Quantum bond vibrations in a C₂₈H₁₆ skeleton with seven six-membered rings

In a Su–Schrieffer–Heeger model without Coulomb terms, 28 π electrons in all, each of spin ½, move on 28 carbon atoms, bonded along 1–2–3–4–5–6–7–8–9–10–11–12–13–14–1, 4–13, 6–11, 7–21–20–19–18–8, 9–15–16–17–18, 17–24–23–22–19, 22–28–27–26–25–23. The one-electron matrix h has −t on each of the 34 bonds, and each t is the coordinate of its own untruncated oscillator, with the potential (t − 1)²/κ and the quantum ω. In units of an unstrained bond's hopping, κ = 0.6 and ω = 0.05. Enclose the ground energy E, counted from the free oscillators' zero-point energy.

Bounds are rounded outwards (lower ones down, upper ones up), and both terms of a bond's energy are rounded so as to lower it. The tables' gaps come from the printed numbers.

At t = 1, det(x + h) = (x − 1)²(x + 1)²(x²⁴ − 32x²² + 444x²⁰ − 3518x¹⁸ + 17644x¹⁶ − 58655x¹⁴ + 131477x¹² − 198016x¹⁰ + 195669x⁸ − 120634x⁶ + 42244x⁴ − 7005x² + 361). The occupied Hückel levels are −2.612, −2.381, −2.148, −1.865, −1.781, −1.497, −1.428, −1.232, −1.150, −1.000, −1.000, −0.848, −0.561, −0.297, which before rounding give −39.601. A Lewis structure that doubles 1–14, 2–3, 4–13, 5–6, 7–21, 8–18, 9–10, 11–12, 15–16, 17–24, 19–20, 22–28, 23–25, 26–27, at t = 1.6, gives E ≤ −14·2.6 = −36.4.

At any geometry the electrons' energy is at least −tr|X|, with X = h − μ, and tr|X| ≤ tr(A + XA⁻¹X)/2 for every matrix A > 0. That is quadratic in the t's, so H lies above a set of softened harmonic oscillators. For μ = 0 and a diagonal A, each atom adds −A/2. A bond gains −ct², with c the mean of 1/A on its two atoms, and its ground energy is −c/(1 − κc) + (ω/2)(√(1 − κc) − 1).
A = 2.2, as in McClelland's bound, gives E ≥ −28·1.1 − 34(0.625 + 0.0037) = −52.1758. Better, take A = 2 on the 16 atoms with two bonds and 2.4 on the twelve atoms with three bonds:
eight bonds of type 2–2: c = 1/2, 1 − κc = 7/10, energy −0.7143 − 0.0041
16 bonds of type 2–3: c = 11/24, 1 − κc = 29/40, energy −0.6322 − 0.0038
ten bonds of type 3–3: c = 5/12, 1 − κc = 3/4, energy −0.5556 − 0.0034
So E ≥ −(16·2 + 12·2.4)/2 − 8·0.7184 − 16·0.636 − 10·0.559 = −51.9132.

From above, relaxing the bonds to t = 1 + κp, with p the bond order, moves the levels to −3.47, −3.19, −2.89, −2.52, −2.44, −2.04, −1.94, −1.68, −1.55, −1.42, −1.32, −1.17, −0.82, −0.48, at an elastic cost of 7.134. From the unrounded levels, that determinant gives E ≤ −46.703, and mixing in states with one phonon and one electron–hole pair gives E ≤ −46.753 (60 ms). The unrounded levels' HOMO–LUMO gap goes from 0.594 to 0.959. The tables give upper minus lower bound relative to the upper bound's gain over Hückel, here 7.152. The choice A = |X|, with μ at the Fermi level, makes the inequality exact at one geometry. At the relaxed one its diagonal is 1.85, 1.84, 1.79, 2.14, 1.72, 2.09, 2.08, 2.08, 2.12, 1.67, 2.15, 1.68, 2.15, 1.78, 1.79, 1.79, 2.13, 2.09, 2.09, 1.80, 1.81, 2.09, 2.15, 1.68, 1.79, 1.86, 1.84, 1.81. The first two rows are worked above, and each later bound is a separate certificate with a full matrix A.
A | E ≥ | gap
a number | −52.1758 | 76%
by number of bonds | −51.9132 | 72%
|X| with every t ≈ 1.35 | −47.044 | 4.1%
|X| at the relaxed geometry | −46.900 | 2.1%
optimized (70 ms) | −46.899 | 2.0%

At the relaxed geometry the comparison potential touches the true one and is convex, so for classical nuclei that geometry is the global minimum (to 10⁻⁶ in energy). The optimized A leaves frequencies of 0.63 to 0.87 times ω. Against the determinant it loses 0.196, 0.74% of that in the potential's minimum and 99.26% in zero-point energy, while the phonon admixture gains 0.050. Uncertified:
bonds | Hückel p | relaxed t | mean t in the lower bound
1–2 | 0.59 | 1.33 | 1.33
1–14, 2–3 | 0.73 | 1.46 | 1.45
3–4, 10–11, 13–14 | 0.54 | 1.31 | 1.31
4–5 | 0.59 | 1.36 | 1.35
4–13 | 0.49 | 1.30 | 1.30
5–6 | 0.64 | 1.39 | 1.39
6–7 | 0.46 | 1.26 | 1.26
6–11 | 0.48 | 1.29 | 1.29
7–8 | 0.56 | 1.35 | 1.35
7–21 | 0.57 | 1.33 | 1.33
8–9 | 0.47 | 1.27 | 1.27
8–18, 23–24 | 0.55 | 1.32 | 1.32
9–10 | 0.66 | 1.42 | 1.41
9–15 | 0.49 | 1.26 | 1.26
11–12 | 0.61 | 1.37 | 1.37
12–13 | 0.60 | 1.36 | 1.36
15–16 | 0.79 | 1.50 | 1.49
16–17 | 0.48 | 1.26 | 1.26
17–18 | 0.48 | 1.28 | 1.28
17–24 | 0.65 | 1.42 | 1.41
18–19 | 0.55 | 1.34 | 1.34
19–20, 23–25 | 0.56 | 1.33 | 1.33
19–22 | 0.47 | 1.28 | 1.27
20–21 | 0.72 | 1.44 | 1.44
22–23 | 0.52 | 1.33 | 1.32
22–28 | 0.59 | 1.35 | 1.35
25–26 | 0.71 | 1.44 | 1.44
26–27 | 0.61 | 1.36 | 1.36
27–28 | 0.70 | 1.43 | 1.43

one change | range of relaxed t | E ≥, relaxed A | E ≥, optimized A | E ≤ | gap
ω = 0.03 | as above | −46.822 | −46.821 | −46.733 | 1.2%
ω = 0.3 | as above | −47.880 | −47.833 | −46.961 | 12%
ω = 0.5 | as above | −48.663 | −48.545 | −47.097 | 19%
ω = 1 | as above | −50.622 | −50.227 | −47.363 | 37%
κ = 0.1 | 1.05 to 1.08 | −40.820 | −40.820 | −40.791 | 2.4%
κ = 0.2 | 1.09 to 1.16 | −42.037 | −42.037 | −41.982 | 2.3%
κ = 0.3 | 1.13 to 1.24 | −43.253 | −43.253 | −43.173 | 2.2%
κ = 1.2 | 1.45 to 2.04 | −54.207 | −54.203 | −53.951 | 1.8%
κ = 1.5 | 1.52 to 2.33 | −57.876 | −57.872 | −57.575 | 1.7%